12 to 79 fermions held together by a power-law potential

N identical fermions move in the three-dimensional continuum at zero total momentum, with H = Σpᵢ²/2m + Σv(rᵢⱼ) over all pairs and v(r) = r⁶. Units are ħ = m = 1. They have four spin states. Bound the bottom E of the spectrum when these hold 3 + 3 + 3 + 3, 5 + 5 + 5 + 5, 9 + 9 + 9 + 8 or 20 + 20 + 20 + 19 particles.

Bounds are rounded outwards (lower ones down, upper ones up), with each boson energy in the summary rounded up. Gaps come from the printed numbers.

Pairs. At zero total momentum H is the sum over pairs of ap² + v with a = 2/N (Hall–Post), so an even pair is above that operator's lowest even level, and an odd pair above its lowest odd one. Even pairs outnumber odd ones by at most Σ(column − row) over the Young diagram whose columns are the spin populations.
Stars. H is also half the sum, over each choice of a central particle, of the others moving independently around it in ap² + v with a = 1/(N − 1) (Lévy-Leblond). They must fill its levels by Pauli's rule. Let Fₙ be the sum of the lowest n states; labels such as 1p count the levels within a partial wave. A spin state with n particles then contributes [(N − n)Fₙ + nFₙ₋₁]/2.
Upper bounds come from determinants of oscillator orbitals, the lowest being exp(−r²/2s), filled in the order x, y, z, xx, xy, xz, yy, …. With Q quanta, their internal kinetic energy is (Q + (3/2)(N − 1))/2s, and their potential energy is a sum of Talmi integrals Iₖ, the means of v in the densities r²ᵏ exp(−r²/2s). As v is convex in r², any tangent α + λr² lies below it, and that solvable problem bounds E from the same side (envelope theory).

N = 3 + 3 + 3 + 3. At a = 1/6 the even and odd levels are at least 1.131 and 2.208. The diagram gives 6, so at least 30 of the 66 pairs are odd, and E ≥ 36 × 1.131 + 30 × 2.208 ≥ 106.9. At a = 1/11 the lowest states are at or above 0.718 (1s) and 1.401 (1p ×3), so E ≥ 18 F₃ + 6 F₂ = 18 × 3.520 + 6 × 2.119 ≥ 76.0. The determinant has Q = 8 and ⟨H⟩ = 12.25/s + 30I₀ + 24I₁ + 12I₂. At s = 0.121, I₀, I₁, … ≈ 0.1860, 0.5580, 1.228, so ⟨H⟩ ≈ 101.24 + 33.71 and E ≤ 135.0. The tangent at r = 0.852 has α ≈ −0.7650 and λ ≈ 1.581, so E ≥ 66α + 24.5√(24λ) ≥ 100.4.

N = 5 + 5 + 5 + 5. At a = 1/10 the even and odd levels are at least 0.771 and 1.505. The diagram gives −10, so at least 100 of the 190 pairs are odd, and E ≥ 90 × 0.771 + 100 × 1.505 ≥ 219.8. At a = 1/19 the lowest states are at or above 0.476 (1s), 0.930 (1p ×3) and 1.467 (1d ×5), so E ≥ 30 F₅ + 10 F₄ = 30 × 4.733 + 10 × 3.266 ≥ 174.6. The determinant has Q = 20 and ⟨H⟩ = 24.25/s + (2067/32)I₀ + (639/8)I₁ + (421/16)I₂ + (75/8)I₃ + (315/32)I₄. At s = 0.0992, I₀, I₁, … ≈ 0.1025, 0.3075, 0.6765, 1.256, 2.094, so ⟨H⟩ ≈ 244.5 + 81.4 and E ≤ 325.9. The tangent at r = 0.827 has α ≈ −0.6398 and λ ≈ 1.403, so E ≥ 190α + 48.5√(40λ) ≥ 241.7.

N = 9 + 9 + 9 + 8. At a = 2/35 the even and odd levels are at least 0.5070 and 0.9894. The diagram gives −85, so at least 340 of the 595 pairs are odd, and E ≥ 255 × 0.5070 + 340 × 0.9894 ≥ 465.6. At a = 1/34 the lowest states are at or above 0.3081 (1s), 0.6012 (1p ×3) and 0.9484 (1d ×5), so E ≥ 39 F₉ + 27 F₈ + 4 F₇ = 39 × 6.8537 + 27 × 5.9053 + 4 × 4.9569 ≥ 446.5. The determinant has Q = 50 and ⟨H⟩ = 50.5/s + (1179/8)I₀ + (1917/8)I₁ + (377/8)I₂ + (819/8)I₃ + (117/2)I₄. At s = 0.0815, I₀, I₁, … ≈ 0.0568411, 0.170523, 0.375151, 0.696709, 1.16118, so ⟨H⟩ ≈ 619.632 + 206.172 and E ≤ 825.9. The tangent at r = 0.801 has α ≈ −0.52823 and λ ≈ 1.2350, so E ≥ 595α + 101√(70λ) ≥ 624.7.

N = 20 + 20 + 20 + 19. At a = 2/79 the even and odd levels are at least 0.2753 and 0.5372. The diagram gives −624, so on average at least 1852.5 of the 3081 pairs are odd, and E ≥ 1228.5 × 0.2753 + 1852.5 × 0.5372 ≥ 1333. At a = 1/78 the lowest states are at or above 0.1653 (1s), 0.3225 (1p ×3), 0.5087 (1d ×5), 0.5690 (2s), 0.7202 (1f ×7) and 0.8103 (2p ×3), so E ≥ 88.5 F₂₀ + 60 F₁₉ + 9.5 F₁₈ = 88.5 × 11.7176 + 60 × 10.9073 + 9.5 × 10.0970 ≥ 1787. The determinant has Q = 177 and ⟨H⟩ ≈ 147/s + (3.912×10⁶) s³. At s = 0.0595, ⟨H⟩ ≈ 2471 + 824 and E ≤ 3295. The tangent at r = 0.767 has α ≈ −0.4072 and λ ≈ 1.038, so E ≥ 3081α + 294√(158λ) ≥ 2510.

Summary. The first bound puts every pair in the even level. The gap is between the best lower bound and the upper one, relative to the trial state's kinetic energy.
N | no Pauli rule | parity | stars | envelope | upper bound | gap
3 + 3 + 3 + 3 | 74.6 | 106.9 | 76.0 | 100.4 | 135.0 | 28% (parity)
5 + 5 + 5 + 5 | 146.4 | 219.8 | 174.6 | 241.7 | 325.9 | 34% (envelope)
9 + 9 + 9 + 8 | 301.6 | 465.6 | 446.5 | 624.7 | 825.9 | 32% (envelope)
20 + 20 + 20 + 19 | 848 | 1333 | 1787 | 2510 | 3295 | 32% (envelope)
Subtracting the energy of a Gaussian state of as many bosons proves that antisymmetry costs at least 106.9 − 78.0 = 28.9 for N = 12, 241.7 − 153.0 = 88.7 for N = 20, 624.7 − 314.9 = 309.8 for N = 35 and 2510 − 886 = 1624 for N = 79.